Which of these steps are valid? Checking proposed lower bounds for the ³D° energy of Ar¹²⁺

In Ar¹²⁺, N = 6 electrons move around a fixed nucleus of charge Z = 18. In atomic units their nonrelativistic Hamiltonian is H = Σ h_i + Σ 1/r_ij, with h = −½∇² − Z/r and the second sum over the 15 pairs. We bound E, the lowest energy with total spin S = 1, orbital angular momentum L = 2 and odd parity, in the continuum and not just in a basis set. H conserves those and the z components of S and L, so we fix them all. States and levels of H always mean those of this sector. Working is shown rounded, but the final bounds have been verified in interval arithmetic from the exact integrals. Bounds on E are rounded outwards, and other bounds may be too. Some working uses unrounded values, so its last digits may not match, and a number printed as zero may only be small.

Shells and pairs
The levels of h are −Z²/2n², which is −162 for the K shell (1s) and −40.5 for the L shell (2s and 2p). Call everything orthogonal to them external, or X. There h ≥ −Z²/18 = −18.0. The lowest occupation of the shells is K²L⁴, with a one-electron energy of −(3/2)Z² = −486. Its only ³D° term comes from the configuration 1s² 2s 2p³. Call it Φ. Here are the hydrogenic pair states, with the mean number of pairs that Φ has in each.
pair | number | ⟨r₁₂⟩ | ⟨1/r₁₂⟩
1s² ¹S | 1 | 0.1215 | 11.25
1s2s ¹S | 1/2 | 0.3428 | 4.173
1s2s ³S | 3/2 | 0.3479 | 3.383
1s2p ¹P° | 3/2 | 0.2838 | 4.678
1s2p ³P° | 9/2 | 0.2990 | 4.063
2s² ¹S | 0 | 0.4703 | 2.707
2s2p ¹P° | 1/2 | 0.3737 | 3.445
2s2p ³P° | 5/2 | 0.4948 | 2.391
2p² ¹S | 0 | 0.3796 | 3.902
2p² ³P | 3/2 | 0.4010 | 2.953
2p² ¹D | 3/2 | 0.3924 | 3.333
The pairs 2s² ¹S and 2p² ¹S have the same symmetry. The element between them is 0.1049 for r₁₂.

The upper bound
Summed over the pairs, the repulsion is 11.25 + (1/2)·4.173 + (3/2)·3.383 + (3/2)·4.678 + (9/2)·4.063 + (1/2)·3.445 + (5/2)·2.391 + (3/2)·2.953 + (3/2)·3.333 = 60.8, so the hydrogenic state has the energy −425.2. With Z − q in place of Z in its orbitals, it has −(3/2)(Z² − q²) + 3.380(Z − q). That is least at q = 1.13, and gives E ≤ −427.0. Hydrogenic orbitals with the separate charges 17.6 for 1s, 16.5 for 2s and 15.3 for 2p, made orthogonal in order of n, give E ≤ −428.4.

A valid lower bound to start from
Bazley's inequality says that 1/r₁₂ ≥ Π(Π r₁₂ Π)⁻¹Π for any projector Π on pair states. For each pair we may choose Π according to where the other electrons are, since that commutes with everything that acts on the pair. Take Π to project on the KK, KL or LL pair states, whichever makes the number of K electrons 2. The resulting Hamiltonian conserves the occupation of the shells. With two K electrons, each pair within the K and L shells keeps a repulsion of 1/⟨r₁₂⟩. The exception is 2s² ¹S with 2p² ¹S, whose 2 × 2 matrix has to be inverted. That gives them 2.266 and 2.808, with −0.6261 between them. All other pairs keep nothing.

Φ keeps a repulsion of 8.229 + (1/2)·2.917 + (3/2)·2.875 + (3/2)·3.524 + (9/2)·3.345 + (1/2)·2.676 + (5/2)·2.021 + (3/2)·2.494 + (3/2)·2.548 = 48.3, which gives an energy of −437.7. Each other occupation that occurs in the sector has a floor under its energy.
occupation | one-electron energy ≥ | lowest term | repulsion kept | floor
K²L³X | −463.5 | 1s² 2s² 2p with 1s² 2p³ ²P° | 33.1 | −430.4
K²L²X² | −441.0 | 1s² 2s² with 1s² 2p² ¹S | 21.9 | −419.1
Of the remaining occupations that symmetry doesn't rule out, K²LX³ has the lowest floor, −404.5.
So −437.8 ≤ E ≤ −428.4. Here, as exercises, are some proposals for other steps that a proof might take. We set them knowing the answers, and any of them may be wrong on purpose. An operator inequality has to hold in every state, so one test function can refute it, but only an argument can confirm it.

Proposal 1
Let the pair state ψ = 1s2s ³S keep more, at the price of an attraction in every other pair state: 1/r₁₂ ≥ 3.09|ψ⟩⟨ψ| − κ(1 − |ψ⟩⟨ψ|), with κ = 5.
Check: This gives up 3.383 − 3.09 = 0.293 in ψ. Test it on f = [1 + c(r₁₂ − ⟨r₁₂⟩)]ψ, which keeps the electrons further apart and has ⟨ψ|f⟩ = 1. With u = ⟨r₁₂⟩⟨1/r₁₂⟩ − 1 = 0.177, its repulsion is ⟨1/r₁₂⟩ − 2cu + c²u⟨r₁₂⟩, and its weight outside ψ is c² times the variance of r₁₂, which is 0.0179. At the worst c, 1.17, we find that ψ must give up at least 0.177²/(0.177·0.348 + 5·0.0179) = 0.207. The step passes that test, but a test is no proof. For a sufficient condition, the Schur complement shows that it is enough to give up 1/(1/Δ + κ/σ²), where Δ = ⟨1/r₁₂⟩ − 1/⟨r₁₂⟩ = 0.508 and σ² = 2.57 is the variance of 1/r₁₂. That comes to 0.255, so the step is valid.

Proposal 2
Pay for the singularity with Hardy's inequality. For singlet pairs such as 1s2p ¹P°, use −½∇₁² − ½∇₂² ≥ 0.2/r₁₂².
Check: The pair's kinetic energy is that of its centre of mass, which can be as small as we like, plus −∇² in the relative position. A singlet's relative motion has even angular momentum, at least l = 0. Writing its radial function as y(log r)/√r turns ⟨−∇² − c/r²⟩ into ∫[y′² + ((l + ½)² − c)y²], and y can vary as slowly as we like. So the limit is c = 0.25, and the step is valid. That pair state alone wouldn't have told us, as its two sides are 202.5 and 7.24.

Proposal 3
Give both ψ = 2s2p ¹P° and the excited pair ψ′ = 2s3p ¹P° some repulsion, with 1/r₁₂ ≥ 2.38|ψ⟩⟨ψ| + 1.2|ψ′⟩⟨ψ′|.
Check: The mean distances are 0.3737 and 0.7593, whose inverses are 2.68 and 1.32, so each term would be valid alone. But the two states have the same symmetry, and r₁₂ has an element of size 0.0473 between them. The sum is valid exactly if the 2 × 2 matrix of r₁₂ is at most diag(1/2.38, 1/1.2). The diagonal margins are 0.0465 and 0.0740, and their geometric mean, 0.0587, has to be at least that element. So the step is valid. The second coefficient could go up to 1.23.

Proposal 4
Turn a pair term into a one-electron term. If there are n L electrons, the number of pairs among them is at least 2.5n − 4.5.
Check: There are n(n − 1)/2 pairs. In Φ that is 6, against 5.5. Completing the square for any real n would need the constant 3²/2 = 4.5. But n is a whole number, and 2.5n − n(n − 1)/2 is then at most 4.5, which it reaches at n = 3. So the step is valid.

Proposal 5
Use the screened 2p orbitals of charge 15.3, with projector p, in place of the hydrogenic ones. For l = 1, bound the one-electron operator by h ≥ −40.50p − 29(1 − p).
Check: In the screened orbital itself ⟨h⟩ = −39.59, so no harm shows there. But h couples it to other orbitals. Its squared overlap with the true 2p is [4·15.3·18/33.3²]⁵ = 0.9676. In the true orbital the left side is −40.50, and the right side is −40.50·0.9676 − 29·0.0324 = −40.13. So the step is false. To find a valid coefficient, note that h + 29 has one negative level with l = 1, and that the next level of h is −18.00. So the mean of its inverse in the screened orbital is at most G = −0.9676/11.50 + 0.0324/11.00 = −0.08119. Since that is negative, h + 29 ≥ p/G. Any coefficient of p up to −29 + 1/G = −41.32 is therefore valid.

Proposal 6
Raise the floor under external d electrons. Count the d orbitals χ with radial part r² exp(−7.2r) along with the K and L shells. Then every d orbital orthogonal to all of these has ⟨h⟩ ≥ −10.1.
Check: χ has the weight 0.944 in 3d, at −18.0, and 0.032 in 4d, at −10.1. The combination of those two that is orthogonal to χ has ⟨h⟩ = −(0.032·18.0 + 0.944·10.1)/0.976 = −10.4. So the step is false. In the other direction, an orbital orthogonal to χ has a weight of at most 1 − 0.944 in 3d, and the rest is at −10.1 or above. So ⟨h⟩ ≥ −10.6 is valid.